Closed-form bounds for a benzenoid C₃₀H₁₈ hydrocarbon of seven rings in the Hubbard model

The molecule is C₃₀H₁₈, with the SMILES c1ccc2c(c1)ccc1cc3ccc4c(ccc5ccc6ccccc6c54)c3cc12. Its 30 carbons, numbered in that order, have one π orbital each, and the 36 bonds are 1–2–3–4–5–6, 7–8–…–27, 28–29–30, 1–6, 4–30, 5–7, 9–30, 11–28, 14–27, 15–28, 18–27 and 21–26. The Hamiltonian is H = −t Σ hᵢⱼ + U Σ nᵢ↑nᵢ↓, where hᵢⱼ = Σσ (c†ᵢσ cⱼσ + h.c.) hops along a bond. Here t = 1 and U = 6, so energies are in units of t.

We bracket E₀, the lowest energy of this finite lattice model with 30 π electrons, from the bond graph and its spectrum. Working figures are rounded, while bounds come from interval arithmetic.

Bounds are rounded outwards (lower ones down, upper ones up), and working figures to the nearest. Gaps and percentages come from the printed bounds, and a percentage after “at least” is rounded down.

The graph is bipartite, with the 15 atoms 1, 3, 5, 8, 10, 12, 14, 16, 18, 20, 22, 24, 26, 28 and 30 on one sublattice and 15 on the other, so by Lieb's theorem the ground state has spin 0. Its adjacency matrix A has no zero eigenvalues, and the eigenvalues are ±x, where y = x² solves y¹⁵ − 36y¹⁴ + 576y¹³ − … − 961 = 0. So x = 2.56804, 2.42952, 2.20107, 1.92812, 1.71361, 1.52724, 1.47300, 1.36944, 1.25456, 1.10746, 1.05748, 0.83023, 0.68720, 0.58353 and 0.45338. Dropping the repulsion gives E₀ ≥ −2Σx ≥ −42.368.

Langer and Mattis's bound splits H − 45 by spin, into two copies of Tσ + 1.5Σsᵢ(nᵢσ − ½), where Tσ is one spin's hopping and sᵢ = 2nᵢ,−σ − 1 = ±1 is conserved. With s the diagonal matrix of those signs, each is at least −½tr√(A² + 2.25 − 1.5(As + sA)). Changing sign on one sublattice reverses only the last term, so by concavity it can be dropped:
E₀ ≥ 45 − tr√(A² + 2.25) ≈ 45 − 2(2.9740 + 2.8553 + 2.6636 + 2.4429 + 2.2774 + 2.1407 + 2.1023 + 2.0311 + 1.9555 + 1.8645 + 1.8353 + 1.7144 + 1.6499 + 1.6095 + 1.5670) = −18.3668, and the certified bound is E₀ ≥ −18.367.

Counting closed walks avoids the eigenvalues. From tr A² = 72, Jensen's inequality gives E₀ ≥ 45 − 30√(12/5 + 2.25) ≥ −19.692. The graph has 36 bonds, 54 two-bond paths, 82 three-bond paths, 12 three-armed stars and seven 6-cycles, so tr A⁴ = 2×36 + 4×54 = 288 and tr A⁶ = 2×36 + 12×54 + 6×82 + 12×12 + 12×7 = 1440. The Gauss rule with these moments of y = x² has nodes at the roots of 2y² − 13y + 12, 1.114 and 5.386, with weights 20.969 and 9.031. It can only overestimate √(y + 2.25), whose fourth derivative is negative, so E₀ ≥ −18.416, which recovers 96% of the 1.325 that Jensen lost.

For upper bounds, let the two spins fill the negative levels of −A with opposite staggered potentials ±Δ. At Δ = 2.6, with ω = √(x² + Δ²), each eigenvalue ±x contributes −x²/ω to the hopping energy and Δ/ω to the total staggered moment.

x | eigenvalues | ω | x²/ω | Δ/ω
2.56804 | 2 | 3.65443 | 1.80461 | 0.71147
2.42952 | 2 | 3.55845 | 1.65875 | 0.73066
2.20107 | 2 | 3.40657 | 1.42217 | 0.76323
1.92812 | 2 | 3.23692 | 1.14851 | 0.80323
1.71361 | 2 | 3.11391 | 0.94301 | 0.83496
1.52724 | 2 | 3.01537 | 0.77352 | 0.86225
1.47300 | 2 | 2.98827 | 0.72608 | 0.87007
1.36944 | 2 | 2.93860 | 0.63818 | 0.88478
1.25456 | 2 | 2.88685 | 0.54520 | 0.90064
1.10746 | 2 | 2.82603 | 0.43399 | 0.92002
1.05748 | 2 | 2.80682 | 0.39841 | 0.92632
0.83023 | 2 | 2.72934 | 0.25255 | 0.95261
0.68720 | 2 | 2.68928 | 0.17560 | 0.96680
0.58353 | 2 | 2.66468 | 0.12779 | 0.97573
0.45338 | 2 | 2.63923 | 0.07788 | 0.98514

The hopping energy is −22.25250, and the moment per atom is m = 0.872527. Each atom's double occupancy is (1 − mᵢ²)/4, and uneven moments only lower the total, so this spin-density wave's repulsion is at most 45(1 − m²) ≈ 10.74135, and E₀ ≤ −11.511. A self-consistent unrestricted determinant reaches −11.533, with |n↑ − n↓| = 0.89 (1, 2, 3, 6, 7, 8, 10, 12, 13, 16, 17, 19, 20, 22, 23, 24, 25, 29), 0.85 (27) and 0.84 (4, 5, 9, 11, 14, 15, 18, 21, 26, 28, 30) on the atoms in brackets.

A product of singlets puts the six-electron ground state on the hexagons {1, 2, 3, 4, 5, 6}, {9, 10, 11, 28, 29, 30}, {14, 15, 16, 17, 18, 27} and {21, 22, 23, 24, 25, 26} (at most −2.6485 each) and the two-electron one on 7–8, 12–13 and 19–20 (3 − √13 = −0.6056 each). The other nine bonds average to zero, so E₀ ≤ −12.410.

With the product of singlets, −18.367 ≤ E₀ ≤ −12.410, a gap of 48% of that state's binding energy from separate atoms. A matrix-product state of bond dimension 200 reaches −14.543, so at least 35% of that gap is on the upper side. Redoing the closed-form constructions at other U, with Δ retuned (to 0, the free determinant, for U ≤ 2), gives:

U | E₀ ≥ | ≤ spin-density wave | ≤ product of singlets | gap to the best of these
0.5 | −38.830 | −38.617 | −34.397 | 0.55%
1 | −35.700 | −34.867 | −31.089 | 2.4%
2 | −30.498 | −27.367 | −25.345 | 11%
4 | −23.159 | −16.495 | −17.160 | 35%
8 | −15.072 | −8.786 | −9.608 | 57%
16 | −8.511 | −4.472 | −4.979 | 71%